A ground-state bootstrap for the Ising chain with a Dzyaloshinskii–Moriya term

Each site n ∈ ℤ has a spin ½, with Pauli matrices Xₙ, Yₙ, Zₙ, and

H = Σₙ [−XₙXₙ₊₁ + ZₙXₙ₊₁ − XₙZₙ₊₁ − Zₙ].

Without a trial state, bound ⟨ZₙXₙ₊₁⟩ and the energy per site, e, in every translation-invariant ground state.

Bounds are rounded outwards (lower ones down, upper ones up). Widths and percentages come from the printed bounds.

A ground state is stationary and no local operator A can lower its energy, so ⟨[H, A]⟩ = 0 and ⟨A†[H, A]⟩ ≥ 0. Here

[H, Xₙ] = 2i(−Yₙ − Xₙ₋₁Yₙ + YₙXₙ₊₁),
[H, Yₙ] = 2i(Xₙ + Xₙ₋₁Xₙ − Xₙ₋₁Zₙ + Zₙ₋₁Zₙ − XₙXₙ₊₁ − ZₙXₙ₊₁ − ZₙZₙ₊₁),
[H, Zₙ] = 2i(Xₙ₋₁Yₙ − Zₙ₋₁Yₙ + YₙXₙ₊₁ + YₙZₙ₊₁).

A semidefinite program over locally translation-invariant density matrices on three spins gives only ⟨ZₙXₙ₊₁⟩ ≥ −0.708. Each line adds one equation, or the real part of one inequality, rescaled and with its strings translated to the origin. It was picked for its gain and brevity, from up to 12 violated ones tried at that step. Its value at the previous optimum and the program's new bound follow. Any last steps that gained almost nothing are left out.
- A = Y₁: ⟨X₁ − X₁Z₂ − Z₁X₂⟩ = 0 (was 0.71), and still ⟨ZₙXₙ₊₁⟩ ≥ −0.708.
- A = Z₁Y₂: ⟨Z₁ + Z₁X₂ + X₁Y₂Y₃ − Z₁X₂X₃ − Z₁Y₂Y₃ − Z₁Z₂X₃ − Z₁Z₂Z₃⟩ = 0 (was −0.70), and now ⟨ZₙXₙ₊₁⟩ ≥ −0.700.
- A = X₁Y₂: ⟨X₁ − Z₁ + X₁X₂ − Y₁Y₂ − X₁X₂X₃ − X₁Y₂Y₃ − X₁Z₂X₃ − X₁Z₂Z₃⟩ = 0 (was −0.86), and now ⟨ZₙXₙ₊₁⟩ ≥ −0.693.

Starting afresh from ⟨ZₙXₙ₊₁⟩ ≤ 0.708:
- A = X₁ + iY₁ − iY₁X₂: ⟨3Z₁ + 2X₁X₂ + 2X₁Z₂ − 4Z₁X₂ + X₁X₃ − X₁X₂X₃ − X₁Z₂X₃ + Z₁X₂X₃⟩ ≥ 2 (was −2.83), and now ⟨ZₙXₙ₊₁⟩ ≤ 0.565.
- A = 2X₁ + 2Z₁ − iY₁X₂: ⟨6Z₁ + 10X₁X₂ + 5X₁Z₂ − 15Z₁X₂ + 4Z₁X₃⟩ ≥ 8 (was 4.95), and now ⟨ZₙXₙ₊₁⟩ ≤ 0.435.
- A = X₁Y₂: ⟨X₁ − Z₁ + X₁X₂ − Y₁Y₂ − X₁X₂X₃ − X₁Y₂Y₃ − X₁Z₂X₃ − X₁Z₂Z₃⟩ = 0 (was −0.13), and now ⟨ZₙXₙ₊₁⟩ ≤ 0.424.
- A = 2X₂ − 2X₁X₂ − iY₁X₂: ⟨2X₁ + 6Z₁ + 2X₁X₂ + 3X₁Z₂ − 17Z₁X₂ + 8X₁Z₂X₃ + 4Z₁Z₂X₃⟩ ≥ 4 (was 3.61), and now ⟨ZₙXₙ₊₁⟩ ≤ 0.416.

Starting afresh from e ≤ 1.684:
- A = Y₂ − iX₁X₂ − iZ₁Z₂: ⟨2X₁ − 3Z₁ − 4X₁X₂ − 8X₁Z₂ − 4Y₁Y₂ + 8Z₁X₂ − 2X₁X₃ − 2Z₁X₃ − 2Z₁Z₃⟩ ≤ −4 (was 14.36), and now e ≤ 0.486.
- A = 2X₁X₂ + iX₁Y₂ + 2iY₁X₂: ⟨26Z₁ + 10X₁X₂ + 15X₁Z₂ − 4Y₁Y₂ − 21Z₁X₂ − 12Z₁Z₂ + 4X₁Z₃ − 4Z₁X₃ − 4X₁Z₂Z₃ + 8Z₁Z₂X₃⟩ ≥ 12 (was −25.43), and now e ≤ −0.007.
- A = 2Y₂ − iX₁X₂ + 2iX₁Z₂: ⟨X₁ − 5Z₁ − 8X₁X₂ − 10X₁Z₂ − 2Y₁Y₂ + 4Z₁X₂ − 2Z₁Z₂ + 2X₁X₃ + 4X₁Z₃⟩ ≤ −6 (was 5.41), and now e ≤ −0.313.

The state may be averaged over complex conjugation and over the Pauli strings that commute with H, which settles many equations. With the remaining ones that fit the window (for single strings A within it), and the inequalities of all A on k adjacent spins, the bounds are as follows. Widths are those of e, relative to the estimate |e| ≈ 1.55582 from the trial state below.

spins | k | equations | ⟨ZₙXₙ₊₁⟩ | e | width / |e| | time
3 | 2 | 6 | −0.693 to 0.383 | −1.678 to −1.130 | 35% | 0.07 s
4 | 3 | 22 | −0.692 to 0.047 | −1.617 to −1.313 | 20% | 0.6 s
5 | 3 | 93 | −0.629 to −0.081 | −1.5969 to −1.343 | 16% | 2 s
6 | 3 | 376 | −0.620 to −0.119 | −1.5969 to −1.364 | 15% | 38 s

A matrix-product state of bond dimension 32 has ⟨ZₙXₙ₊₁⟩ = −0.4829 and proves e ≤ −1.55582. On five spins:

conditions | ⟨ZₙXₙ₊₁⟩
equations only | −0.643 to 0.521
equations, k = 1 | −0.643 to 0.390
equations, k = 2 | −0.643 to 0.342
equations, k = 3 | −0.629 to −0.081
e ≤ −1.55582 only | −0.627 to −0.343
equations, k = 3, e ≤ −1.55582 | −0.597 to −0.384

The interval from commutators, of width 0.548, is 1.9 times wider than the one from the trial energy, of width 0.284. On five spins positivity alone gives e ≥ −1.5979, and commutators raise that to −1.5969, closing about 2% of its gap to −1.55582. Without a trial state, the best bounds are −0.620 ≤ ⟨ZₙXₙ₊₁⟩ ≤ −0.119 and −1.5969 ≤ e ≤ −1.364. They come from the first table's row for six spins. The programs' certificates are not printed.